The ground-state spin of Ni₆Cr₅ as an 11-site fragment of the kagome lattice

Sites 1, 4, 6, 9, 10, 11 are Ni²⁺ (s = 1); sites 2, 3, 5, 7, 8 are Cr³⁺ (s = 3/2). H = Σ J Sᵢ·Sⱼ over 14 bonds (model values, cm⁻¹):
J = 20 on 1–2, 3–4, 6–7, 7–10, 8–9, 8–11
J = 10 on 2–3, 2–5, 3–5, 5–7, 5–8, 7–8
J = 4 on 6–10, 9–11
Without diagonalizing, which total spin from 1/2 to 27/2 has the least energy E(S)? M is the total Sᶻ.

Bounds are rounded outwards (lower ones down, upper ones up). Differences and the percentage come from the printed bounds.

Lieb–Mattis fails on the loop 2–3–5–2, with its 3 antiferromagnetic bonds. A best collinear state turns 2, 3, 7, 8 down and frustrates 2–3, 6–10, 7–8, 9–11, for an energy −323 + 2×53 = −217 and |M| = 3/2. Others tie with it at |M| = 1/2 and 5/2. A matrix-product state certifies E(1/2) ≤ −334.05. Any sector with a lower bound above that is out.

Split H − 30M into solvable pieces, whose minima add up to a lower bound. S(A) sums the spins on the sites A, and a ⊗ b → c gives the sizes of two spins and of their sum. M′ is a piece's own M:
  9.5 S₁·S₂ − 14M′ is least at 1 ⊗ 3/2 → 1/2: 9.5×(−2.5) − 14×(1/2) = −30.75; likewise S₃·S₄
  3.5 S₂·S(1,3) is least at 3/2 ⊗ 5/2 → 1: 3.5×(−5.25) = −18.375; likewise S₃·S(2,4)
  7 S₂·S(1,5) − 14M′ is least at 3/2 ⊗ 5/2 → 1: 7×(−5.25) − 14×1 = −50.75; likewise S₃·S(4,5)
  16 S₇·S(6,10) − 24M′ is least at 3/2 ⊗ 2 → 1/2: 16×(−4.5) − 24×(1/2) = −84; likewise S₈·S(9,11)
  1.5 S(2,3,5)² − 2M′ is least at spin 1/2: 1.5×0.75 − 2×(1/2) = 0.125
  5 S(5,7,8)² is least at spin 1/2: 5×0.75 = 3.75
  2 S(6,7,10)² − 6M′ is least at spin 1/2: 2×0.75 − 6×(1/2) = −1.5; likewise S(8,9,11)²
Bonds in several pieces get their full J: 9.5 + 7 + 3.5 = 20 on 1–2; 2×3.5 + 3 = 10 on 2–3; 7 + 3 = 10 on 2–5; 16 + 4 = 20 on 6–7 (and bonds equivalent by symmetry). The pieces' fields total 2×14 = 28 on 1, 4; 2×14 + 2 = 30 on 2, 3, 5; 24 + 6 = 30 on 6…11. The field missing on single spins costs at most 2×2×1 = 4. Subtract the squares' s(s+1) terms, 104.125. The sum is −2×30.75 − 2×18.375 − 2×50.75 − 2×84 + 0.125 + 3.75 − 2×1.5 − 4 − 104.125 = −475, so at M = S, E(S) ≥ −475 + 30S. That reaches −334.05 at S ≈ 4.70, and excludes S ≥ 11/2.

A moment bound minimizes ⟨H⟩ requiring only ⟨O†O⟩ ≥ 0 for spin polynomials O of a given degree (at degree 3, scalars and vectors on connected sites), and that S² acts as S(S+1) in the moments used. Optimality adds two facts about a sector's lowest state: ⟨[H, Sᵢ·Sⱼ×Sₖ]⟩ = 0, and ⟨[O, [H, O]]⟩ ≥ 0 for O = Σ c Sᵢ·Sⱼ. Certified bounds on E(S) (costs are for S = 1/2), with a dash where one wasn't run:
S | multiplets | degree 1 (17 moments, <0.1 s) ≥ | degree 2 (286, 0.2 s) ≥ | + optimality (286, 0.3 s) ≥ | + degree 3 (740, 0.7 s) ≥ | trial ≤
1/2 | 7872 | −420.30 | −337.44 | −336.48 | −334.51 | −334.05
3/2 | 13,825 | −424.80 | −338.93 | −338.39 | −335.89 | −334.03
5/2 | 16,670 | −423.96 | −334.14 | −333.41 | – | −330.44
7/2 | 16,313 | −416.63 | −315.13 | – | – | –
9/2 | 13,610 | −401.03 | −286.85 | – | – | –
The spins not listed are already excluded.

Degree 1 removes none; degree 2 removes S = 7/2 and 9/2; optimality removes S = 5/2; degree 3 removes none. E(1/2) is enclosed to 0.46 cm⁻¹ (0.14% of 334.05). The bounds don't decide between S = 1/2 and 3/2. The trial energy for S = 3/2 is 0.02 cm⁻¹ above that for 1/2, and E(3/2) is enclosed to 1.86.

Uncertified, symmetrized ⟨Sᵢ·Sⱼ⟩ at S = 1/2 in the last relaxation (trial state in brackets), for one bond of each symmetry class: −2.43 (−2.43) on 1–2, −0.11 (−0.02) on 2–3, −1.98 (−2.01) on 2–5, −1.04 (−1.00) on 5–7, −2.15 (−2.16) on 6–7, 1.00 (1.00) on 6–10, −1.19 (−1.21) on 7–8.